Three spin-½ fermions in a tilted box with two barriers, in one dimension

Three spin-½ fermions (ħ = m = 1) move in the continuum between hard walls at x = ±5, in the potential v(x) = 4χ[−2, −1] + 0.2x + 2χ[1, 2], where χ is 1 on its interval and 0 elsewhere. They have the Gaussian repulsion w(r) = exp(−4r²). E is the lowest doublet, and E′ the lowest quartet.

Bounds, including those on one-particle levels and Onsager's cost, are rounded outwards (lower ones down, upper ones up). Gaps come from the printed numbers.

The lowest one-particle levels are:
orbital | free wavenumber | energy to first order in v | certified at least
1 | (1/10)π | 0.049 + 0.947 | −0.238
2 | (1/5)π | 0.197 + 0.773 | 0.594
3 | (3/10)π | 0.444 + 0.110 | 1.030
4 | (2/5)π | 0.790 + 0.967 | 1.073
5 | (1/2)π | 1.234 + 0.600 | 2.012
6 | (3/5)π | 1.777 + 0.355 | 2.428
7 | (7/10)π | 2.418 + 0.810 | 3.130
Dropping w gives E ≥ −2 × 0.238 + 0.594 = 0.118.

Onsager: w is positive definite, so the three particles with countercharges 0.7, 0.8 and 0.5 at −4, −3 and 0 have energy ≥ 0, self-terms included. In place of their repulsion, v gains 0.7w(|x + 4|) + 0.8w(|x + 3|) + 0.5w(|x|), at a cost of ½(3 + 0.7² + 0.8² + 0.5²)w(0) + 0.56w(1) + 0.4w(3) + 0.35w(4) ≤ 2.201. The new levels give E ≥ 2 × 0.337 + 0.839 − 2.201 = −0.688, worse than dropping w.

A preliminary trial state gives E ≤ 0.47. Bazley's inequality w ≥ P[P(w + c)⁻¹P]⁻¹P − c holds for any projection P and shift c > 0. If P keeps the orbital products with energy under the cutoff 0.47 + 3c, all others stay at or above 0.47, and a finite matrix gives the bound. Projected singly, the pairs in the orbitals (1,1,2), even or odd under exchange, would trade means for harmonic means:
pair | number | ⟨w⟩ | 1/⟨1/(w + 0.02)⟩ − 0.02
(1,1) even | 1 | 0.371 | 0.048
(1,2) odd | 1.5 | 0.0017 − 0.0013 ≈ 0.0004 | 0.0001
(1,2) even | 0.5 | 0.0017 + 0.0013 ≈ 0.0030 | 0.0001
First order is about 0.118 + 0.371 + 1.5 × 0.0004 + 0.5 × 0.0030 ≈ 0.491. The cutoff 0.53 keeps one doublet and gives 0.167. The best trial state's main configurations in the first eight orbitals have these uncertified weights.
orbitals | energy | in that matrix's lowest state | in the best trial state
(1,1,2) | −2 × 0.238 + 0.594 = 0.118 | 1.0000 | 0.9896
(2,4,4) | 0.594 + 2 × 1.073 = 2.740 | left out | 0.0054
(1,2,7) | −0.238 + 0.594 + 3.130 = 3.486 | left out | 0.0019
(1,1,4) | −2 × 0.238 + 1.073 = 0.597 | left out | 0.0007
(1,2,4) | −0.238 + 0.594 + 1.073 = 1.429 | left out | 0.0006
(2,3,4) | 0.594 + 1.030 + 1.073 = 2.697 | left out | 0.0004
(2,7,7) | 0.594 + 2 × 3.130 = 6.854 | left out | 0.0004
all others | – | under 0.0005 | 0.0010

Rayleigh–Ritz gives upper bounds, and gaps are relative to w's effect, 0.345.
c | cutoff | states | lower | upper | gap | time
0.02 | 0.53 | 1 | 0.16 | 0.50 | 99% | 20 ms
0.3 | 1.37 | 4 | 0.31 | 0.50 | 55% | 20 ms
0.7 | 2.57 | 18 | 0.38 | 0.50 | 35% | 30 ms
1.5 | 4.97 | 79 | 0.437 | 0.470 | 9.6% | 30 ms
3 | 9.47 | 285 | 0.4563 | 0.4644 | 2.3% | 70 ms
7 | 21.47 | 1238 | 0.46192 | 0.46270 | 0.23% | 0.99 s
At the fixed cutoff 9.47, c = 0.15 gives 0.3988, c = 1.5 gives 0.4499, c = 3 gives 0.4563 and c = 3.3 gives only the omitted states' 9.47 − 3 × 3.3 = −0.43. Altogether 0.46192 ≤ E ≤ 0.46270.

The same method encloses the other state.
state | bound without w | main orbitals and weight | lower | upper | minus E
lowest quartet | 1.386 | (1,2,3), 99% | 1.39020 | 1.39038 | [0.92750, 0.92846]

Other repulsions give:
w | E | E′ − E
0.1 exp(−4r²) | [0.15693, 0.15713] | [1.23071, 1.23109]
0.25 exp(−4r²) | [0.21119, 0.21153] | [1.17681, 1.17733]
0.5 exp(−4r²) | [0.29838, 0.29916] | [1.08988, 1.09085]
1.5 exp(−4r²) | [0.600, 0.615] | [0.77616, 0.79136]